Temple's inequality for the spin-1/2 XXZ model on a graph of six sites and twelve bonds

The bonds ⟨ij⟩ are 1–2, 1–3, 1–4, 1–5, 2–5, 2–6, 3–4, 3–5, 3–6, 4–5, 4–6, 5–6. H = Σ J [Δ SᵢᶻSⱼᶻ − SᵢˣSⱼˣ − SᵢʸSⱼʸ], in the sector whose total Sᶻ is N below its maximum. Enclose the lowest eigenvalue E₀ for
  (a) N = 3; J = 4; Δ = 1
  (b) N = 3; J = 4; Δ = 0
  (c) N = 3; J = 4; Δ = 4

Bounds on energies and overlaps are rounded outwards (lower ones down, upper ones up). Percentages come from the rounded numbers as printed.

(a) No off-diagonal element is positive, so by Perron–Frobenius some ground state is nonnegative and has every symmetry. Up to the site permutations (1 6) and (3 4), and flipping all spins, the amplitudes (with their weights) are ψ₁ on ↓↓↓↑↑↑ (8), ψ₂ on ↓↓↑↑↓↑ (4), ψ₃ on ↓↓↑↑↑↓ (2), ψ₄ on ↓↑↓↑↑↓ (4), ψ₅ on ↓↑↑↑↓↓ (2). The weight w counts the configurations that share an amplitude. H is symmetric for the squared norm Σ wψ², and ⟨H⟩ = Σ wψ(Hψ)/Σ wψ². On the amplitudes, H acts as
  (Hψ)₁ = −6ψ₁ − 2ψ₂ − 2ψ₃ − 4ψ₄ − 2ψ₅
  (Hψ)₂ = −4ψ₁ − 2ψ₃ − 4ψ₄ − 2ψ₅
  (Hψ)₃ = −8ψ₁ − 4ψ₂ − 2ψ₃ − 2ψ₅
  (Hψ)₄ = −8ψ₁ − 4ψ₂ − 6ψ₄ − 2ψ₅
  (Hψ)₅ = −8ψ₁ − 4ψ₂ − 2ψ₃ − 4ψ₄ − 6ψ₅

Delete row and column 1. What is left maps (2, 2, 3, 4) to (−24, −20, −34, −48), so none of its levels is below the smallest entry-by-entry ratio of the second vector to the first (Barta). By interlacing, the second level of these equations is at least β = −12. Then ⟨(H − E₀)(H − β)⟩ ≥ 0 gives E₀ ≥ ⟨H⟩ − σ²/(β − ⟨H⟩), for a state of variance σ² with ⟨H⟩ < β (Temple), while E₀ ≤ ⟨H⟩.

ψ = (2, 2, 2, 3, 4) has Hψ = (−40, −32, −36, −50, −64), and
  ⟨ψ|ψ⟩ = 32 + 16 + 8 + 36 + 32 = 124
  ⟨ψ|Hψ⟩ = −640 − 256 − 144 − 600 − 512 = −2152
  ⟨Hψ|Hψ⟩ = 12800 + 4096 + 2592 + 10000 + 8192 = 37680
So ⟨H⟩ = −2152/124 = −538/31 ≤ −17.3548 and σ² = 37680/124 − (2152/124)² ≈ 2.6805. In terms of the three sums, Temple's bound is (β⟨ψ|Hψ⟩ − ⟨Hψ|Hψ⟩)/(β⟨ψ|ψ⟩ − ⟨ψ|Hψ⟩), so E₀ ≥ [−12·(−2152) − 37680]/[−12·124 + 2152] = −1482/83 ≥ −17.8555.

ψ = (9, 7, 8, 11, 14) has Hψ = (−156, −124, −144, −194, −244), and
  ⟨ψ|ψ⟩ = 648 + 196 + 128 + 484 + 392 = 1848
  ⟨ψ|Hψ⟩ = −11232 − 3472 − 2304 − 8536 − 6832 = −32376
  ⟨Hψ|Hψ⟩ = 194688 + 61504 + 41472 + 150544 + 119072 = 567280
So ⟨H⟩ = −32376/1848 = −1349/77 ≤ −17.5194 and σ² = 567280/1848 − (32376/1848)² ≈ 0.0375. Then E₀ ≥ [−12·(−32376) − 567280]/[−12·1848 + 32376] ≥ −17.5263. This state's squared overlap with the ground state is at least (β − ⟨H⟩)/(β − E₀) (Eckart), and so by the lower bound at least 0.998.

Hence −17.5263 ≤ E₀ ≤ −17.5194, a gap of 0.060% of the trial energy's depth below the best unsymmetrized configuration (at −6). Numerically (uncertified) E₀ ≈ −17.52155, so the lower bound has 69% of the slack.

(b) Now
  (Hψ)₁ = −4ψ₁ − 2ψ₂ − 2ψ₃ − 4ψ₄ − 2ψ₅
  (Hψ)₂ = −4ψ₁ − 2ψ₃ − 4ψ₄ − 2ψ₅
  (Hψ)₃ = −8ψ₁ − 4ψ₂ − 2ψ₅
  (Hψ)₄ = −8ψ₁ − 4ψ₂ − 2ψ₄ − 2ψ₅
  (Hψ)₅ = −8ψ₁ − 4ψ₂ − 2ψ₃ − 4ψ₄

Delete row and column 1. What is left maps (4, 4, 4, 5) to (−34, −26, −34, −40), so β = −17/2.

ψ = (3, 3, 3, 4, 4) has Hψ = (−48, −42, −44, −52, −58), and
  ⟨ψ|ψ⟩ = 72 + 36 + 18 + 64 + 32 = 222
  ⟨ψ|Hψ⟩ = −1152 − 504 − 264 − 832 − 464 = −3216
  ⟨Hψ|Hψ⟩ = 18432 + 7056 + 3872 + 10816 + 6728 = 46904
So ⟨H⟩ = −3216/222 = −536/37 ≤ −14.4864 and σ² = 46904/222 − (3216/222)² ≈ 1.4210. Then E₀ ≥ [−(17/2)·(−3216) − 46904]/[−(17/2)·222 + 3216] ≥ −14.7239.

ψ = (9, 8, 9, 10, 11) has Hψ = (−132, −116, −126, −146, −162), and
  ⟨ψ|ψ⟩ = 648 + 256 + 162 + 400 + 242 = 1708
  ⟨ψ|Hψ⟩ = −9504 − 3712 − 2268 − 5840 − 3564 = −24888
  ⟨Hψ|Hψ⟩ = 139392 + 53824 + 31752 + 85264 + 52488 = 362720
So ⟨H⟩ = −24888/1708 = −102/7 ≤ −14.5714 and σ² = 362720/1708 − (24888/1708)² ≈ 0.0388. Then E₀ ≥ [−(17/2)·(−24888) − 362720]/[−(17/2)·1708 + 24888] ≥ −14.5779. This state's squared overlap with the ground state is at least 0.998.

Hence −14.5779 ≤ E₀ ≤ −14.5714, a gap of 0.045% of the trial energy's depth below the best unsymmetrized configuration (at 0). Numerically E₀ ≈ −14.57388, so the lower bound has 62% of the slack.

(c) Now
  (Hψ)₁ = −12ψ₁ − 2ψ₂ − 2ψ₃ − 4ψ₄ − 2ψ₅
  (Hψ)₂ = −4ψ₁ − 2ψ₃ − 4ψ₄ − 2ψ₅
  (Hψ)₃ = −8ψ₁ − 4ψ₂ − 8ψ₃ − 2ψ₅
  (Hψ)₄ = −8ψ₁ − 4ψ₂ − 18ψ₄ − 2ψ₅
  (Hψ)₅ = −8ψ₁ − 4ψ₂ − 2ψ₃ − 4ψ₄ − 24ψ₅

Delete row and column 5. What is left maps (1, 1, 1, 2) to (−24, −14, −20, −48), so β = −24.

ψ = (1, 1, 1, 2, 4) has Hψ = (−32, −22, −28, −56, −118), and
  ⟨ψ|ψ⟩ = 8 + 4 + 2 + 16 + 32 = 62
  ⟨ψ|Hψ⟩ = −256 − 88 − 56 − 448 − 944 = −1792
  ⟨Hψ|Hψ⟩ = 8192 + 1936 + 1568 + 12544 + 27848 = 52088
So ⟨H⟩ = −1792/62 = −896/31 ≤ −28.9032 and σ² = 52088/62 − (1792/62)² ≈ 4.7326. Then E₀ ≥ [−24·(−1792) − 52088]/[−24·62 + 1792] = −1135/38 ≥ −29.8685.

ψ = (3, 2, 3, 5, 11) has Hψ = (−88, −60, −78, −144, −322), and
  ⟨ψ|ψ⟩ = 72 + 16 + 18 + 100 + 242 = 448
  ⟨ψ|Hψ⟩ = −2112 − 480 − 468 − 2880 − 7084 = −13024
  ⟨Hψ|Hψ⟩ = 61952 + 14400 + 12168 + 82944 + 207368 = 378832
So ⟨H⟩ = −13024/448 = −407/14 ≤ −29.0714 and σ² = 378832/448 − (13024/448)² ≈ 0.4592. Then E₀ ≥ [−24·(−13024) − 378832]/[−24·448 + 13024] = −4141/142 ≥ −29.1620. This state's squared overlap with the ground state is at least 0.982.

Hence −29.1620 ≤ E₀ ≤ −29.0714, a gap of 1.8% of the trial energy's depth below the best unsymmetrized configuration (at −24). Numerically E₀ ≈ −29.0920, so the lower bound has 77% of the slack.